Moment hierarchy for the spin-1/2 Heisenberg model on the square-kagome lattice with the short diagonals of its octagons, J = (0.8, 1, 0.8, 0.3)

Spins 1/2 sit on the infinite square-kagome lattice with the short diagonals of its octagons. Its 2D cell has six sites (A1, A2, B1 to B4), and B2(1,0) is B2 shifted by (1,0) cells. Each cell's 20 bonds form four symmetry classes:
class 1, J₁ = 0.8: A1–B1, A1–B2, A1–B3, A1–B4, A2–B1, A2–B2(1,0), A2–B3(1,−1), A2–B4(0,−1) (making a connected net)
class 2, J₂ = 1: B1–B2, B1–B4(0,−1), B2–B3(0,−1), B3–B4 (making squares)
class 3, J₃ = 0.8: A1–A2, A1–A2(−1,0), A1–A2(0,1), A1–A2(−1,1) (short diagonals, making a connected net)
class 4, J₄ = 0.3: B1–B2(1,0), B1–B4, B2–B3, B3–B4(−1,0) (short diagonals, making squares)
H = Σ J Sᵢ·Sⱼ counts each bond once, with ħ = 1. Bound the ground-state energy per site, e.

Bounds and proved ranges are rounded outwards (lower ends down, upper ends up), and a tiny safety margin can shift even round values. Gaps and percentages come from the printed numbers.

Let c₁, c₂, c₃, c₄ be the means of ⟨S·S⟩ over each class. Then e = (16/15)c₁ + (2/3)c₂ + (8/15)c₃ + 0.2 c₄. Squares give a first bound. Their four-spin terms cancel by S×S = iS, and an unbonded pair is given its extreme S·S.
Let S be A1's spin, and L₁ the sum over B1, B2, B3, B4 and L₃ the sum over A2, A2(−1,0), A2(0,1), A2(−1,1). For U = −3.7 S − 0.4 L₁ − 0.5 L₃ + iS×(0.7 L₁ + L₃) and V = 1.8 + S·(0.7 L₁ + L₃),
  0 ≤ U†·U + V² = 13.5075 + 9.61 S·L₁ + 12.7 S·L₃ + 0.5275 L₁² + 1.45 L₁·L₃ + L₃².
On average S·L₁ = 4c₁, S·L₃ = 4c₃, L₁² ≤ 4 + 4c₂ + 4c₄, L₁·L₃ ≤ 3 + 4c₁ and L₃² ≤ 6, so 44.24 c₁ + 2.11 c₂ + 50.8 c₃ + 2.11 c₄ ≥ −25.9675.
Let S be B1's spin, and L₁ the sum over A1, A2, L₂ the sum over B2, B4(0,−1) and L₄ the sum over B2(1,0), B4. For U = −2.4 S − 0.4 L₁ − 0.5 L₂ − 0.1 L₄ + iS×(0.8 L₁ + L₂ + 0.2 L₄) and V = 1.2 + S·(0.8 L₁ + L₂ + 0.2 L₄),
  0 ≤ U†·U + V² = 5.76 + 6.4 S·L₁ + 7.6 S·L₂ + 1.84 S·L₄ + 0.64 L₁² + 1.6 L₁·L₂ + 0.32 L₁·L₄ + L₂² + 0.4 L₂·L₄ + 0.04 L₄².
On average S·L₁ = 2c₁, S·L₂ = 2c₂, S·L₄ = 2c₄, L₁² = 1.5 + 2c₃, L₁·L₂ ≤ 0.5 + 2c₁, L₁·L₄ ≤ 0.5 + 2c₁, L₂² ≤ 2, L₂·L₄ ≤ 1 and L₄² ≤ 2, so 16.64 c₁ + 15.2 c₂ + 1.28 c₃ + 3.68 c₄ ≥ −10.16.
Multiplying by 0.009427 and 0.04255 and adding gives e ≥ −0.67711 + R, with the remainder R = −0.05842 c₁ + 0.00002 c₂ − 0.00003 c₃ + 0.02353 c₄ (rounded away from zero). Since c₁ ≤ 1/4, c₂ ≥ −3/4, c₃ ≤ 1/4 and c₄ ≥ −3/4, R ≥ −0.03228. So e ≥ −0.7094.

Any state bounds e from above. These repeat a unit along the given cell vectors, perhaps with commuting or disjoint gates on top, so that interval arithmetic can evaluate them on the infinite lattice.
optimized unit | repeated by | e ≤
six unentangled spins | (1,0) (0,1) | −0.35 + 10⁻⁶
six spins with 20 commuting gates exp(−iθSᶻSᶻ), one a bond, in local axes | (1,0) (0,1) | −0.4853
two 12-site clusters | (2,0) (0,2) | −0.4983
one 12-site cluster joined by two 4-site gates | (1,1) (1,−1) | −0.5120

The matrix ⟨P†Q⟩ over any list of operators is positive semidefinite in every state. A ground state averaged over symmetries keeps its energy, so entries can be equated under translations and 8 point operations, and many vanish or coincide by spin symmetries and time reversal. Optimizing over the remaining entries, or moments, is a semidefinite program, whose dual certificate is verified in interval arithmetic. Lists are centred on A1 and B1, with 1 included, and reach is the sum of an operator's sites' distances from the centre, in bonds. For example, with A1, B1, A2 as sites 0 to 2, the matrix's real part, summed over components, includes
P \ Q | S₀ | S₁ | S₂ | iS₀×S₁ | iS₀×S₂
S₀ | 3/4 | c₁ | c₃ | −c₁ | −c₃
S₁ | c₁ | 3/4 | c₁ | c₁ | 0
S₂ | c₃ | c₁ | 3/4 | 0 | c₃
iS₀×S₁ | −c₁ | c₁ | 0 | 3/8 − (1/2)c₁ | (1/2)c₁
iS₀×S₂ | −c₃ | 0 | c₃ | (1/2)c₁ | 3/8 − (1/2)c₃

rung | operators added (how many at each centre) | moments | e ≥ | relative gap to −0.5120 | uncertified c₁, c₂, c₃, c₄ | seconds
1 | Sᵢ to reach 1 (9+7) | 14 | −1.1262 | 120% | −0.14, −0.70, −0.70, −0.70 | <0.1
2 | Sᵢ to reach 2 (29+21) | 47 | −1.0501 | 105% | 0.00, −0.75, −0.75, −0.75 | <0.1
3 | Sᵢ·Sⱼ on bonds to reach 2 (16+11) | 73 | −0.7175 | 40% | −0.02, −0.53, −0.49, −0.41 | <0.1
4 | Sᵢ×Sⱼ on bonds to reach 3 (48+35) | 417 | −0.5682 | 11% | −0.05, −0.45, −0.33, −0.16 | 0.1
5 | rank-2 SᵢSⱼ on bonds to reach 2 (16+11) | 417 | −0.5682 | 11% | −0.05, −0.45, −0.33, −0.16 | 0.2
6 | products of spins two steps apart to reach 2 (120+72) | 1339 | −0.5622 | 9.8% | −0.06, −0.45, −0.32, −0.15 | 1
7 | three-spin products to reach 2 (112+60) | 1339 | −0.5586 | 9.1% | −0.05, −0.45, −0.33, −0.16 | 2
8 | Sᵢ to reach 3 (61+45); Sᵢ·Sⱼ on bonds to reach 3 (48+35); rank-2 SᵢSⱼ on bonds to reach 3 (48+35); three-spin products to reach 3 (288+180) | 4483 | −0.5520 | 7.8% | −0.04, −0.45, −0.33, −0.15 | 46
Rank 2 is the symmetric traceless part of the tensor product, and pairs two steps apart get all three products. Three-spin products live on connected triples, as Sᵢ(Sⱼ·Sₖ) and Sᵢ·(Sⱼ×Sₖ). The levels of a two-arm star require 2c₂ ≥ −1, but rungs 1, 2 and 3 have −1.40, −1.50 and −1.06. Rung 4 has −0.90.

Starting from rung 7's −0.5586, each group of operators is either dropped or extended by one shell, and the extensions' gains were used to choose rung 8:
operators | e ≥ if dropped | next reach (how many) | moments | e ≥ if extended
Sᵢ | −0.5684 | 3 (61+45) | 2089 | −0.5557
Sᵢ·Sⱼ on bonds | −0.5586 | 3 (48+35) | 1659 | −0.5583
Sᵢ×Sⱼ on bonds | −0.5683 | 4 (72+47) | 1833 | −0.5579
rank-2 SᵢSⱼ on bonds | −0.5586 | 3 (48+35) | 1659 | −0.5586
products of spins two steps apart | −0.5649 | 3 (240+156) | 2506 | −0.5568
three-spin products | −0.5622 | 3 (288+180) | 3191 | −0.5536
Of the extensions that were run, that of three-spin products gains most, 0.005 or 11% of that rung's gap. Adding Sᵢ·Sⱼ on bonds gained 0.3326 at first, but none of that is lost by dropping them now.

Rung 8 raises the −0.7094 worked out above to −0.5520, with a separate certificate that isn't printed. So −0.5520 ≤ e ≤ −0.5120, which is 0.1620 to 0.2020 below the unentangled state's −0.35. Minimizing and maximizing a mean under rung 7 and e ≤ −0.5120 bounds it too.
symmetry-averaged mean | rung 8, uncertified | best trial state | proved range
c₁ | −0.045 | −0.025 | −0.165 to 0.018
c₂ | −0.451 | −0.482 | −0.501 to −0.289
c₃ | −0.326 | −0.298 | not run
c₄ | −0.147 | −0.027 | −0.366 to 0.113
S·S on A1–B1(0,1) (2 steps) | 0.028 | not run | −0.045 to 0.108
S·S on A1–B1(−1,0) (2 steps) | 0.021 | not run | −0.104 to 0.121
S·S on A1–B1(1,0) (3 steps) | −0.018 | not run | −0.240 to 0.171
S·S on A1–B1(1,1) (3 steps) | −0.003 | not run | not run
S·S on A1–B1(0,2) (4 steps) | 0.007 | not run | not run

At other values of J₃, rung 7 and a state with commuting gates, its repeating unit and angles chosen afresh for each row, give these bounds, beside the rung's uncertified means:
J₃ | e ≥ | e ≤ | relative gap | c₁ | c₂ | c₃ | c₄ | S·S on A1–B1(0,1)
0.2 | −0.4446 | −0.3783 | 18% | −0.15 | −0.35 | −0.18 | −0.15 | 0.07
0.4 | −0.4763 | −0.4080 | 17% | −0.09 | −0.41 | −0.28 | −0.16 | 0.05
0.6 | −0.5159 | −0.4456 | 16% | −0.06 | −0.44 | −0.31 | −0.16 | 0.04
1 | −0.6029 | −0.5261 | 15% | −0.04 | −0.46 | −0.34 | −0.16 | 0.03
1.2 | −0.6479 | −0.5673 | 14% | −0.04 | −0.46 | −0.34 | −0.16 | 0.03
1.6 | −0.7395 | −0.6507 | 14% | −0.03 | −0.46 | −0.35 | −0.16 | 0.02